A renormalized lower bound for a spin-½ chain with XXX, XXZ and ZXX terms

Each site n ∈ ℤ has a spin ½, with Pauli matrices Xₙ, Yₙ, Zₙ, and

H = Σₙ [−XₙXₙ₊₁Xₙ₊₂ + 1.5 (XₙXₙ₊₁Zₙ₊₂ + ZₙXₙ₊₁Xₙ₊₂)].

Bound the ground-state energy per site, e, by consistent marginals that a matrix-product tensor compresses.

Bounds are rounded outwards (lower ones down, upper ones up). Gaps come from the printed numbers.

Take the matrix-product state with A(↑) = [[8, −4], [4, 4]] and A(↓) = [[12, 2], [−2, 3]]. On the entries 11, 12, 22 of a symmetric M, its transfer map M → ΣAMAᵀ is [[208, −16, 20], [8, 48, −10], [20, 20, 25]], with leading eigenvalue 209.58. Contracting with the left and right fixed points [[0.899, −0.038], [−0.038, 0.101]] and [[0.899, 0.038], [0.038, 0.101]] (shown rounded) gives ⟨XₙXₙ₊₁Xₙ₊₂⟩ = 0.6197, ⟨XₙXₙ₊₁Zₙ₊₂⟩ = −0.4137 and ⟨ZₙXₙ₊₁Xₙ₊₂⟩ = −0.4137, so e ≤ −1.860. Bond dimension χ = 48 gives e ≤ −1.891. The best product state found has −1.789, which puts the correlation energy at about 0.102. Gaps to −1.891, in brackets below, are fractions of that.

Minimizing the energy over density matrices of a window whose left and right marginals agree gives e ≥ −3.163 on 3 sites (12×), −2.250 on 4 (352%), −2.00001 on 5 (107%), −2.00001 on 6 (107%) and −1.911 on 7 (20%), the last in 2 s.

Beyond six sites, keep only ω = (1⊗W⊗1)ρ(1⊗W⊗1)ᵀ, of side 4χ², where W sends the inner spins to the product of their matrices: ↑↑ → [[48, −48], [48, 0]], ↑↓ → [[104, 4], [40, 20]], ↓↑ → [[104, −40], [−4, 20]], ↓↓ → [[140, 30], [−30, 5]], and so on. If R and L multiply in one more spin's matrix on the right and on the left, the next length's ω′ ⪰ 0 has tr_right ω′ = (1⊗R)ω(1⊗R)ᵀ and tr_left ω′ = (L⊗1)ω(L⊗1)ᵀ. The true state meets all these conditions whatever the tensor, so each entry below is a lower bound on e. A column ends when it stalls, closes the gap or grows costly.

sites | side of ρ | the tensor above | a χ = 3 tensor with energy −1.890 | a χ = 4 tensor with energy −1.891
8 | 256 | −1.963 (71%), 0.2 s | −1.940 (48%), 0.5 s | −1.913 (22%), 2 s
12 | 4096 | −1.962 (70%), 0.2 s | −1.939 (47%), 1 s | −1.909 (18%), 9 s
16 | 65536 | not run | not run | −1.908 (17%), 18 s
24 | 2²⁴ | not run | not run | −1.908 (17%), 36 s

Compression leaves a gap of 0.017 at best in this table, 1.2 times smaller than the 0.020 of seven full sites. A random χ = 2 tensor gives −1.956 (64%) on 12 sites, which beats the tensor above there. Altogether −1.908 ≤ e ≤ −1.891. The lower bound comes from the table's entry for 24 sites and χ = 4, and the upper from the state with χ = 48, by separate certificates that are not printed.

uncertified mean | optimum on 24 sites, χ = 4 | a trial state of large χ
XₙXₙ₊₁Xₙ₊₂ | 0.5702 | 0.6050
XₙXₙ₊₁Zₙ₊₂ | −0.4459 | −0.4290
ZₙXₙ₊₁Xₙ₊₂ | −0.4459 | −0.4290